Heat-bath dynamics of an Ising chain with a three-spin coupling

Each site of an infinite chain has a spin + or −. A configuration's weight has a factor 3/2 for each triple of consecutive spins whose product is +. At rate 1 each site is redrawn given all the others. Bound the generator's gap Δ in equilibrium.

All bounds are rounded outwards (lower ones down, upper ones up). The percentage width comes from the printed bounds, as does the percentage after “at least”, which is rounded down.

Minus the generator is H = Σhᵢ, with projectors hᵢ = 1 − (conditional average over site i). In each context, with a dot for that site, the odds of +:− are
27:8 in ++·++ −−·−−
3:2 in ++·+− ++·−− +−·−− −+·++ −−·++ −−·−+
2:3 in ++·−+ +−·++ +−·−+ −+·+− −+·−− −−·+−
8:27 in +−·+− −+·−+

Path coupling gives Δ ≥ κ if a one-site difference between two copies always heals faster, by κ, than it spreads. It spreads to a neighbour at the difference of that neighbour's two flip rates. The worst contexts, one for each net rate:
context | healing rate | spreading rates at offsets −2,−1,1,2 | net
++++·+−+− | 1 | 6/35, 13/35, 0, 1/5 | 9/35
+++−·+++− | 1 | 1/5, 13/35, 0, 1/5 | 8/35
++++·++++ | 1 | 6/35, 13/35, 13/35, 6/35 | −3/35
++++·+++− | 1 | 6/35, 13/35, 13/35, 1/5 | −4/35
+++−·+−+− | 1 | 1/5, 13/35, 13/35, 1/5 | −1/7
So it fails.

H² is H plus anticommutators, and only nearby ones can be negative. They obey {hᵢ,hⱼ} ≥ −c(hᵢ + hⱼ), with c the largest canonical correlation below 1 between the two sites, given the rest. The leading cases at each distance, one for each nonzero value:
context | joint weights | c²
++··++ | [[27,8], [8,12]] | 260²/(35·20·35·20) = 169/1225
++·+·++ | [[81,24], [24,16]] | 720²/(105·40·105·40) = 36/1225
++·+·+− | [[27,18], [8,12]] | 180²/(45·20·35·30) = 6/175
++·−·++ | [[2,3], [3,2]] | 5²/(5·5·5·5) = 1/25
So c ≤ 13/35 and 1/5 at distances 1 and 2: H² ≥ (1 − 2Σc)H has coefficient −1/7 and fails.

The transfer matrix on ++, +−, −+, −− is [[3,2,0,0], [0,0,2,3], [2,3,0,0], [0,0,3,2]]/2. From (2x − 5)(8x³ − 5) = 0 its top eigenvalue is 5/2, with eigenvector (1, 1, 1, 1). So P(+++) = 3/20, P(++−) = 1/10, P(+−+) = 1/10, P(+−−) = 3/20, P(−++) = 1/10, P(−+−) = 3/20, P(−−+) = 3/20, P(−−−) = 1/10.

Upper bounds. A test function Σₓe^(ikx)uₓ gives Δ ≤ f/S, its Dirichlet form over its variance, per site. Below, [w] is 1 where the string w occurs and 0 elsewhere. For u = [++] at k = 0, f sums probability × rate × |change|² over one direction of each move that contributes: ++(−→+)++ 2/125 × 27/35 × 4; ++(−→+)+− 3/125 × 3/5 × 4; ++(−→+)−+ 9/250 × 2/5 × 1; ++(−→+)−− 3/125 × 3/5 × 1; −+(−→+)++ 3/125 × 3/5 × 4; −+(−→+)+− 9/250 × 2/5 × 4; −+(−→+)−+ 27/500 × 8/35 × 1; −+(−→+)−− 9/250 × 2/5 × 1; +−(−→+)++ 9/250 × 2/5 × 1; +−(−→+)+− 27/500 × 8/35 × 1; −−(−→+)++ 3/125 × 3/5 × 1; −−(−→+)+− 9/250 × 2/5 × 1. S is the Fourier sum of the covariances at all distances. The best few distinct bounds from each length of string, with k the best multiple of π/2 or π/3 for each u:
u | mean | covariance at distance 0, 1, … | k | S | f | Δ ≤
spin | 0 | 1, 0, 0 | 0 | 13/12 | 3888/4375 | 0.821
[++] | 1/4 | 3/16, 7/80, 11/400 | 0 | 85/192 | 1458/4375 | 0.753
[−−] | 1/4 | 3/16, 3/80, −9/400 | 2π/3 | 3/16 | 729/4375 | 0.889
[+++] | 3/20 | 51/400, 27/400, 63/2000 | 0 | 567/1600 | 261/875 | 0.842
[−+−] | 3/20 | 51/400, −9/400, 27/2000 | 2π/3 | 63/400 | 666/4375 | 0.967
[++++] | 9/100 | 819/10000, 459/10000, 243/10000, 567/50000 | 0 | 2043/8000 | 0.2475 | 0.970
Optimizing u on 3, 4, 5, 7, 9 sites (4, 8, 16, 64, 256 parameters, 0.5 s) gives Δ ≤ 0.709, 0.7043, 0.7035, 0.7032, 0.7032 at k = 0.

Lower bounds. Let εₘ be the least nonzero level of m consecutive terms with the worst fixed boundary. Terms more than 2 apart commute, so their products are ≥ 0, and ‖h‖ ≤ 1. Squaring the block and adding its translates, as Knabe did, then gives Δ ≥ (mεₘ − 2²)/(m − 2). Gosset and Mozgunov's weights j(m + 1 − j) on the terms give (225/196)(ε₈ − 8/15) at m = 8. A semidefinite program also finds a γ for which H² − γH splits into positive m-term pieces and positive distant products, so Δ ≥ γ.
m | largest matrix | εₘ ≥ | that boundary | Knabe | Gosset–Mozgunov | unknowns in the program | γ | seconds
3 | 8 | 0.6390 | ++…++ | none | none | 96 | 0.651 | 0.05
4 | 16 | 0.6561 | ++…++ | none | none | 448 | 0.684 | 0.1
5 | 32 | 0.6489 | ++…++ | none | none | 1920 | 0.6986 | 2
6 | 64 | 0.6588 | ++…++ | none | none | – | not run | 0.03
7 | 128 | 0.6670 | ++…++ | 0.1338 | 0.0260 | – | not run | 0.1
8 | 256 | 0.6665 | ++…++ | 0.222 | 0.152 | – | not run | 0.5

So 0.6986 ≤ Δ ≤ 0.7032, a width of 0.65% of the upper bound. The level ε₈ ≤ 0.6666, with 13, 19, 6, 12, 12, 6, 19, 13% of its energy on successive terms (averaged over its degenerate states), lies at least 4.5% below Δ: the ends put it inside the bulk gap.